Two-electron density-matrix bounds for triplet MoS, (10e, 9o)

The bond length is set to 2.08 Å. H is the Coulomb Hamiltonian of 10 electrons in the 9 natural orbitals of a ³A₂ CASSCF/def2-TZVP (core potential on Mo) solution, with 10 inner orbitals (6 a₁, 2 b₁, 2 b₂) kept full. This finite model is defined by its integrals in double precision, and its lower bounds say nothing about the continuum.

Orbitals (C2v labels; main atomic weights):
1 (a₁): σ; Mo 5s 51%, S 3p 36%
2 (a₁): σ; Mo 4d 54%, S 3p 41%
3 (b₁), 4 (b₂): π; S 3p 70%, Mo 4d 29%
5 (a₁), 6 (a₂): Mo 4dδ
7 (b₁), 8 (b₂): π*; Mo 4d 68%, S 3p 29%
9 (a₁): σ*; Mo 5s 36%, Mo 4d 31%

The determinant Φ with occupations |222211000⟩ and unpaired spins up lies at −464.9931 hartree. E is H's lowest triplet eigenvalue, in millihartree (mEh) from there, and −E will be called the correlation energy. How closely does each positivity condition bound E, and what does it forbid?

Energy bounds are rounded outwards (lower ones down, upper ones up). The gaps and percentages that follow come from the printed numbers, and are rounded down where marked ≥.

⟨H⟩ is linear in the one- and two-electron density matrices (the moments), so its minimum under conditions that every state obeys is a lower bound, here certified in interval arithmetic. The minimizing moments are called the optimum. With annihilators a, occupations n = a†a and their total N, ⟨B†B⟩ ≥ 0 for any linear combination B of monomials aa (D), a†a† (Q) or a†a (G). For aaa (T1) or a†aa (T2), the three-electron terms cancel in ⟨B†B + BB†⟩ ≥ 0. With S_z = S = 1, the sum rules are ⟨X(N↑ − 6)⟩ = ⟨X(N↓ − 4)⟩ = ⟨XS₊⟩ = 0 for X = 1 or a†a. They fix 15 ↑↑, 24 ↑↓ and 6 ↓↓ electron pairs, and 3, 15 and 10 hole pairs. The 1,279 distinct moments fill blocks of these sizes.
operators | A₁ | A₂ | B₁ | B₂
D, Q, ΔS_z = 0 | 25 | 16 | 20 | 20
D, Q, ΔS_z = ±1 | 8 | 8 | 10 | 10
G, ΔS_z = 0 | 50 | 32 | 40 | 40
G, ΔS_z = ±1 | 25 | 16 | 20 | 20
T1, ΔS_z = ±1/2 | 80 | 80 | 82 | 82
T1, ΔS_z = ±3/2 | 16 | 24 | 22 | 22
T2, ΔS_z = ±1/2 | 276 | 249 | 264 | 264
T2, ΔS_z = ±3/2 | 80 | 80 | 82 | 82

H couples Φ by V = 165 mEh to a function with occupations |221111110⟩ that lies Δ = 727 above it, so those two alone reach about Δ/2 − √(V² + Δ²/4) = −36. Full CI (1,904 ³A₂ functions) gives a state Ψ with the leading weights |222211000⟩ 0.845, |221111110⟩ 0.022, |221211100⟩ 0.017, |222111010⟩ 0.017, |220211200⟩ 0.017, |222011020⟩ 0.017 and occupations 1.985, 1.942, 1.897, 1.897, 0.999, 0.999, 0.107, 0.107, 0.068. Ψ proves E ≤ −114.710 and is numerically exact, so a lower bound's gap to that is its own slack. Among cheaper upper bounds, CISD (146 functions) gives −98.2, CISDT (624 functions) gives −107.6 and CISDTQ (1,335 functions) gives −112.78, with excitations counted by orbital occupations.

In the ladder, Pauli caps each spin orbital at one electron. An eigenvalue is the least value of a condition's mean square over B with coefficients of norm 1, and the last column has those below −10⁻⁵ of the next two conditions, at each optimum.
conditions | E ≥ | gap | gap over −E | seconds | eigenvalues
D | −4343 | 4228.29 | 3686% | 1.0 | Q −1.9, G −8.5
D+Pauli | −4273 | 4158.29 | 3625% | 0.8 | Q −1.0, G −7.3
DQ | −972 | 857.29 | 747% | 0.9 | G −2.2, T1 −0.48
DG | −138.8 | 24.09 | 21% | 1.2 | Q −0.074, T1 −0.067
DQG | −128.08 | 13.37 | 12% | 1.3 | T1 −0.014, T2 −0.022
DQG+T1 | −123.62 | 8.91 | 7.8% | 2.4 | T2 −0.010
DQG+T2 | −116.199 | 1.489 | 1.3% | 16 | T1 −0.00054
DQG+T1+T2 | −116.184 | 1.474 | 1.3% | 17 | –

The D+Pauli optimum violates Q, for example on orbitals 5, 6 [Mo 4dδ]. For B = a†₅↑a†₆↑, B†B = (1−n₅↑)(1−n₆↑) = 1 − n₅↑ − n₆↑ + n₅↑n₆↑ has the mean 0.002 in Ψ, but −1.000 in that optimum. In all, Q closes 79% of the D+Pauli gap. Imposing this inequality alone gives E ≥ −4160, or 3.4% of the gain from Q. All of Q on these 2 orbitals gives E ≥ −4145, or 3.9% of that gain.

The DQ optimum violates G, for example on orbitals 1, 2 [σ] and 9 [σ*]. Take B₁ = a†₉↑a₁↓ and B₂ = a†₂↑a₁↓.
rounded mean of | Ψ | DQ
B₁†B₁ = n₁↓(1−n₉↑) = n₁↓ − n₁↓n₉↑ | 0.960 | 0.061
B₂†B₂ = n₁↓(1−n₂↑) = n₁↓ − n₁↓n₂↑ | 0.026 | 0.031
B₁†B₂ = −n₁↓a†₂↑a₉↑ | −0.047 | −0.375
In the last column the cross term's size exceeds the Cauchy–Schwarz limit √(0.061×0.031) = 0.043. For B = B₁ + B₂, ⟨B†B⟩ = 0.061 + 0.031 − 2×0.375 = −0.658, against 0.892 in Ψ. In all, G closes 98% of the DQ gap. Imposing this 2×2 block alone gives E ≥ −969, or 0.4% of the gain from G. All of G on these 3 orbitals gives E ≥ −966, or 0.7% of that gain.

The DG optimum violates Q, for example on orbitals 3 [π] and 7 [π*]. For B = a†₃↑a†₇↑, B†B = (1−n₃↑)(1−n₇↑) = 1 − n₃↑ − n₇↑ + n₃↑n₇↑ has the mean 0.002 in Ψ, but −0.014 in that optimum. In all, Q closes 44% of the DG gap. Imposing this inequality alone gives E ≥ −138.4, or 3.7% of the gain from Q. All of Q on these 2 orbitals gives E ≥ −137.1, or 16% of that gain.

The DQG optimum violates T1, for example on orbitals 1, 2 [σ] and 5 [Mo 4dδ]. Take B₁ = a₅↓a₅↑a₂↓ and B₂ = a₅↓a₅↑a₁↓ (braces are anticommutators).
rounded mean of | Ψ | DQG
{B₁†, B₁} = n₂↓n₅↑n₅↓ + (1−n₂↓)(1−n₅↑)(1−n₅↓) = 1 − n₂↓ − n₅↑ − n₅↓ + n₂↓n₅↑ + n₂↓n₅↓ + n₅↑n₅↓ | 0.001 | 0.001
{B₂†, B₂} = n₁↓n₅↑n₅↓ + (1−n₁↓)(1−n₅↑)(1−n₅↓) | 0.002 | 0.000
{B₁†, B₂} = [n₅↑n₅↓ − (1−n₅↑)(1−n₅↓)]a†₂↓a₁↓ = −(1 − n₅↑ − n₅↓)a†₂↓a₁↓ | 0.001 | 0.006
In the last column B₂ has a mean square of about zero, which by Cauchy–Schwarz leaves no room for such a cross term. For B = B₁ − B₂, ⟨B†B + BB†⟩ = 0.001 + 0.000 − 2×0.006 = −0.011, against 0.001 in Ψ. In all, T1 closes 33% of the DQG gap. Imposing this 2×2 block alone gains next to nothing. All of T1 on these 3 orbitals gains next to nothing.

The DQG optimum violates T2, for example on orbitals 2 [σ], 5 [Mo 4dδ] and 9 [σ*]. Take B₁ = a†₅↓a₉↑a₅↑ and B₂ = a†₉↓a₉↑a₂↑.
rounded mean of | Ψ | DQG
{B₁†, B₁} = n₅↑(1−n₅↓)n₉↑ + (1−n₅↑)n₅↓(1−n₉↑) = n₅↓ − n₅↑n₅↓ + n₅↑n₉↑ − n₅↓n₉↑ | 0.0417 | 0.0433
{B₂†, B₂} = n₂↑n₉↑(1−n₉↓) + (1−n₂↑)(1−n₉↑)n₉↓ | 0.0078 | −0.0009
{B₁†, B₂} = −[n₉↑ + (1−n₉↑)]a†₅↑a†₉↓a₅↓a₂↑ = −a†₅↑a†₉↓a₅↓a₂↑ | 0.0062 | 0.0105
The last column's −0.0009 for B₂ is already impossible, and the cross term makes it worse. For B = B₁ − 3B₂, ⟨B†B + BB†⟩ = 0.0433 − 9×0.0009 − 6×0.0105 = −0.0278, against 0.0747 in Ψ. In all, T2 closes 89% of the DQG gap. Imposing this 2×2 block alone gains next to nothing. All of T2 on these 3 orbitals gives E ≥ −128.06, or 0.2% of the gain from T2.

The DQG+T1 optimum violates T2, for example on orbitals 1, 2 [σ] and 9 [σ*]. Take B₁ = a†₉↓a₂↑a₁↑ and B₂ = a†₁↓a₉↑a₂↑.
rounded mean of | Ψ | DQG+T1
{B₁†, B₁} = n₁↑n₂↑(1−n₉↓) + (1−n₁↑)(1−n₂↑)n₉↓ = n₉↓ + n₁↑n₂↑ − n₁↑n₉↓ − n₂↑n₉↓ | 0.9488 | 0.9436
{B₂†, B₂} = (1−n₁↓)n₂↑n₉↑ + n₁↓(1−n₂↑)(1−n₉↑) | 0.0055 | 0.0055
{B₁†, B₂} = [n₂↑ + (1−n₂↑)]a†₁↑a†₁↓a₉↓a₉↑ = a†₁↑a†₁↓a₉↓a₉↑ | −0.0550 | −0.0815
In the last column the cross term's size exceeds the Cauchy–Schwarz limit √(0.9436×0.0055) = 0.0720. For B = B₁ + 9B₂, ⟨B†B + BB†⟩ = 0.9436 + 81×0.0055 − 18×0.0815 = −0.0779, against 0.4043 in Ψ. In all, T2 closes 83% of the DQG+T1 gap. Imposing this 2×2 block alone gains next to nothing. All of T2 on these 3 orbitals gives E ≥ −123.44, or 2.4% of the gain from T2.

The optima's moments, here and above, are uncertified. In this selection, n with no arrow counts both spins, and S is an orbital's spin.
rounded mean of | Ψ | DQG+T1+T2 | DQG+T1 | DQG | DQ
n₁ | 1.985 | 1.981 | 1.962 | 1.947 | 1.330
n₂ | 1.942 | 1.939 | 1.926 | 1.921 | 1.299
n₃, n₄ | 1.897 | 1.893 | 1.883 | 1.881 | 1.269
n₅, n₆ | 0.999 | 0.999 | 0.998 | 0.998 | 1.000
n₇, n₈ | 0.107 | 0.113 | 0.137 | 0.146 | 1.036
n₉ | 0.068 | 0.071 | 0.076 | 0.083 | 0.760
a†₇↑a†₇↓a₃↓a₃↑ | −0.130 | −0.131 | −0.147 | −0.151 | −0.079
a†₉↑a†₉↓a₂↓a₂↑ | −0.085 | −0.087 | −0.099 | −0.097 | −0.181
a†₉↑a†₉↓a₁↓a₁↑ | −0.055 | −0.056 | −0.081 | −0.104 | −0.019
S₅·S₆ | 0.248 | 0.247 | 0.242 | 0.245 | 0.073
S₃·S₇ | −0.022 | −0.022 | −0.021 | −0.020 | 0.025

So −116.184 ≤ E ≤ −114.710. CISD provably holds at least 98.2/128.08 ≥ 76.6% of the correlation energy by DQG, and 98.2/116.184 ≥ 84.5% by DQG+T1+T2.